A particle in a polyiamond of 28 triangles

·· ·· ·· ·· ▲A ▼B ▲C ▼D ··
·· ▲E ▼F ▲G ▼H ▲I ▼J ▲K ▼L
▲M ▼N ▲O ▼P ▲Q ▼R ▲S ▼T ▲U
▼V ▲W ▼X ▲Y ▼Z ·· ▼a ·· ··
·· ▼b ·· ·· ·· ·· ·· ·· ··

These equilateral triangles of side 1 are joined along their common edges. Bound the lowest eigenvalue λ₁ of the continuum −∇² with hard walls. Is the uncorrected Crouzeix–Raviart level a lower bound?

Bounds are rounded outwards (lower ones down, upper ones up), and the tabulated levels μ are rounded down. Gaps and percentages come from the printed numbers.

The area is 7√3, so Faber–Krahn gives λ₁ ≥ 1.498. Along the three lattice directions, chord lengths ℓ are at most (5, 5, 3) in O and P; (5, 4, 3) in G, H, Q and R; (4, 4, 3) in I and J. Each chord costs at least π²/ℓ², |∇ψ|² is 2/3 of the three squared derivatives' sum, and no triangle, listed or not, has a smaller Σ1/ℓ² than the first, so λ₁ ≥ (2π²/3)(1/25 + 1/25 + 1/9) ≥ 1.257.

Crouzeix–Raviart functions are linear on each triangle and match only at edge midpoints. Their lowest level μ obeys μu = 16u − 4s, where s sums u over the other edges of an edge's two triangles. By Collatz–Wielandt, the largest s/u for any positive u on the 33 inner edges bounds μ from below:

edge | u | s | s/u ≤
AB | 22 | 49 + 28 = 77 | 3.500
AH | 49 | 22 + 71 + 81 = 174 | 3.552
BC | 28 | 22 + 23 + 53 = 98 | 3.500
CD | 23 | 28 + 53 = 81 | 3.522
CJ | 53 | 28 + 23 + 79 + 59 = 189 | 3.567
EF | 21 | 27 + 47 = 74 | 3.524
EN | 27 | 21 + 25 + 49 = 95 | 3.519
FG | 47 | 21 + 71 + 75 = 167 | 3.554
GH | 71 | 49 + 47 + 75 + 81 = 252 | 3.550
GP | 75 | 47 + 71 + 71 + 78 = 267 | 3.560
HI | 81 | 49 + 71 + 79 + 88 = 287 | 3.544
IJ | 79 | 53 + 81 + 88 + 59 = 281 | 3.557
IR | 88 | 81 + 79 + 81 + 72 = 313 | 3.557
JK | 59 | 53 + 79 + 30 + 48 = 210 | 3.560
KL | 30 | 59 + 48 = 107 | 3.567
KT | 48 | 59 + 30 + 52 + 29 = 170 | 3.542
MN | 25 | 27 + 12 + 49 = 88 | 3.520
MV | 12 | 25 + 17 = 42 | 3.500
NO | 49 | 27 + 25 + 71 + 51 = 174 | 3.552
OP | 71 | 75 + 49 + 51 + 78 = 253 | 3.564
OX | 51 | 49 + 71 + 32 + 30 = 182 | 3.569
PQ | 78 | 75 + 71 + 81 + 51 = 278 | 3.565
QR | 81 | 88 + 78 + 51 + 72 = 289 | 3.568
QZ | 51 | 78 + 81 + 23 = 182 | 3.569
RS | 72 | 88 + 81 + 52 + 35 = 256 | 3.556
ST | 52 | 48 + 72 + 35 + 29 = 184 | 3.539
Sa | 35 | 72 + 52 = 124 | 3.543
TU | 29 | 48 + 52 = 100 | 3.449
VW | 17 | 12 + 32 + 14 = 58 | 3.412
WX | 32 | 51 + 17 + 14 + 30 = 112 | 3.500
Wb | 14 | 17 + 32 = 49 | 3.500
XY | 30 | 51 + 32 + 23 = 106 | 3.534
YZ | 23 | 51 + 30 = 81 | 3.522

So μ ≥ 16 − 4×182/51 = 88/51, from OX and QZ. Liu's bound 1/λ₁ ≤ 1/μ + (0.1893h)² allows for what such functions miss on triangles of side h. With h = 1 it gives λ₁ ≥ 1.625. From above, take a continuous piecewise linear ψ with these values on the lattice with h = 1/2, where dots lie on the wall:

                     ·   ·   ·   ·   ·
                   ·   5   5   3   ·
         ·   ·   ·   9  12   8   ·   ·   ·
       ·   7  11  15  17  15   9   3   ·
     ·   9  15  19  20  18  13   7   ·
   ·   7  15  19  19  15  11   7   3   ·
 ·   4  11  15  15  11   ·   3   ·   ·   ·
   ·   5   8   9   7   ·   ·   ·
     ·   3   ·   ·   ·       ·
       ·   ·
         ·

With Σψ² = 5301 and Σψψ′ = 13682 over neighbouring pairs, λ₁ ≤ 32(15903 − 13682)/(15903 + 13682) ≤ 2.403. On finer meshes, the same two methods give:

h | edges | μ | lower | upper | gap/upper | time
1/2 | 150 | 2.030 | 1.993 | 2.392 | 17% | 9 ms
1/4 | 636 | 2.1222 | 2.112 | 2.254 | 6.3% | 20 ms
1/8 | 2616 | 2.157709 | 2.1551 | 2.2076 | 2.4% | 40 ms
1/16 | 10608 | 2.1716 | 2.1709 | 2.1913 | 0.93% | 0.5 s (also bounding λ₂ to λ₅)

Given λ₂ ≥ 3.56 from the last mesh, Lehmann–Goerisch with 2617 quartic functions narrows this to 2.18095 ≤ λ₁ ≤ 2.18107.

At h = 1, μ ≈ 1.790. With λ₁ ≈ 2.1810, and from h = 1 to 1/16, μ/λ₁ − 1 is −18%, −6.9%, −2.7%, −1.1% and −0.43%. So μ isn't seen to exceed λ₁ on these meshes, though only Liu's term guarantees a bound. That term accounts for 20% of the slack at h = 1/2 and 6.9% at 1/16.